The transverse-field Ising model on a polyhedron of 14 triangles and 2 quadrilaterals, at Γ = 0.5

With Pauli matrices on 11 sites, H = C − Γ Σ Xᵢ and C = Σ J ZᵢZⱼ over 25 bonds:
J = 1 on the path 1–2–…–11, 1–4, 1–5, 2–4, 2–5, 2–11, 3–8, 3–11, 4–8, 5–7, 5–10, 6–10, 7–9, 7–10, 8–11, 9–11
Bound the lowest energy E₀.

Bounds are rounded outwards (lower ones down, upper ones up), and the values g(b) are rounded down before they are summed. Errors come from the printed bounds.

C is least, −9, in 36 configurations, such as {2,5,8,10} down, which frustrates 1–4, 2–5, 3–4, 3–11, 5–10, 6–7, 7–9, 9–11. So −9 − 11×0.5 = −14.5 ≤ E₀ ≤ −9. Give each site half of its bonds' energy, of size at most ½Σ|J|. Xᵢ anticommutes with that, so E₀ ≥ −2×√(0.5² + 1.5²) − 2×√(0.5² + 2²) − 6×√(0.5² + 2.5²) − √(0.5² + 3²) ≥ −25.624. That ignores frustration. Sharing out only 0.1C, and bounding the rest by C's minimum, E₀ ≥ −0.9×9 − 2×√(0.5² + 0.15²) − 2×√(0.5² + 0.2²) − 6×√(0.5² + 0.25²) − √(0.5² + 0.3²) ≥ −14.159.

No off-diagonal element is positive, so E₀ ≥ min Hψ/ψ over configurations, for any ψ > 0 (Barta). Take ψ = r^(C/2) with r = 0.67. If flipping site i raises C by 2bᵢ, then Hψ/ψ = Σ g(bᵢ) with g(b) = −b/2 − 0.5×0.67ᵇ, which is at least −3.046 at b = 6, −2.568 at 5, −2.101 at 4, −1.651 at 3, −1.225 at 2, −0.835 at 1, −0.5 at 0, −0.247 at −1, −0.114 at −2, −0.163 at −3, −0.482 at −4, −1.204 at −5, −2.528 at −6. The worst configuration at each value of C:
C | configurations | down spins of the worst | Hψ/ψ
−9 | 36 | {2,5,8,10} | g(5) + 2g(3) + g(2) + 5g(1) + 2g(0) ≥ −12.27
−7 | 146 | {1,2,8,10} | 2g(5) + g(3) + 3g(1) + 3g(0) + 2g(−1) ≥ −11.286
−5 | 276 | {2,8,10} | 3g(5) + g(1) + 2g(0) + 4g(−1) + g(−2) ≥ −10.641
−3 | 348 | {2,5,8} | g(5) + g(4) + g(3) + 2g(1) + g(0) + 3g(−1) + g(−2) + g(−3) ≥ −9.508
−1 | 324 | {2,6,8} | 2g(5) + g(3) + g(0) + 4g(−1) + 2g(−2) + g(−3) ≥ −8.666
1 | 276 | {4,5,7} | 2g(3) + g(2) + 2g(1) + 3g(−1) + 2g(−2) + g(−5) ≥ −8.37
3 | 252 | {1,2,8} | g(5) + g(3) + 2g(1) + g(0) + g(−1) + 2g(−2) + 2g(−3) + g(−5) ≥ −8.394
5 | 152 | {2,8} | 2g(5) + g(0) + 3g(−1) + g(−2) + 2g(−3) + g(−4) + g(−5) ≥ −8.503
7 | 76 | {3,8,9} | 2g(2) + 2g(1) + 2g(−1) + 4g(−3) + g(−6) ≥ −7.794
9 | 84 | {3,9} | 2g(4) + 2g(−1) + 6g(−3) + g(−6) ≥ −8.202
11 | 44 | {1,3} | g(4) + g(3) + 2g(−1) + 3g(−3) + 2g(−4) + 2g(−5) ≥ −8.107
13 | 12 | {5} | g(6) + 2g(−1) + 4g(−3) + 2g(−4) + 2g(−5) ≥ −7.564
15 | 12 | {8} | g(5) + 2g(−2) + 5g(−3) + 2g(−5) + g(−6) ≥ −8.547
17 | 4 | {3} | g(4) + 6g(−3) + g(−4) + 2g(−5) + g(−6) ≥ −8.497
19 | 4 | {1} | g(3) + 3g(−3) + 3g(−4) + 4g(−5) ≥ −8.402
25 | 2 | {} | 2g(−3) + 2g(−4) + 6g(−5) + g(−6) ≥ −11.042
So Barta's bound is E₀ ≥ −12.27.

The eigenvector certifies −10.97040 ≤ E₀ ≤ −10.97039. It has mean X ≈ 0.55, and weight ≈ 0.64 on the 36 minima of C. Optimized Barta and Rayleigh bounds, with sizes counted after symmetry, and errors from that upper end relative to the 1.97039 that it gains below −9:
  log ψ ∝ C (1 parameter): −12.245 (65%) and −10.682 (15%)
  a weight per bond (8 parameters): −11.992 (52%) and −10.844 (6.4%)
  + ZᵢZⱼ at distance 2 (19 parameters, 0.1 s): −11.506 (27%) and −10.931 (2.0%)
  + all ZᵢZⱼ (20 parameters): −11.486 (26%) and −10.932 (1.9%)
  + any function of each bᵢ (33 parameters, 0.2 s): −11.079 (5.5%) and −10.9607 (0.49%)
Minimizing ⟨H⟩ subject only to ⟨O†O⟩ ≥ 0 needs no enumeration. It gives −12.068 (56%; 65 moments) with O spanned by 1 and single Paulis, −11.580 (31%; 181 moments) with bond ZZ too and −11.012 (2.1%; 1398 moments, 2 s) with all bond strings.

The two simple lower bounds at other fields, each retuned, with wC shared out among the sites and the rest bounded by C's minimum:
Γ | w | anticommutation ≥ | r | Barta ≥ | E₀ ≤
0.25 | 0.05 | −11.58 | 0.584 | −10.44 | −9.72
1 | 0.15 | −19.30 | 0.7521 | −16.42 | −14.69
3 | 0.5 | −39.87 | 0.875 | −35.99 | −34.63
10 | 1 | −112.91 | 0.9543 | −111.19 | −110.57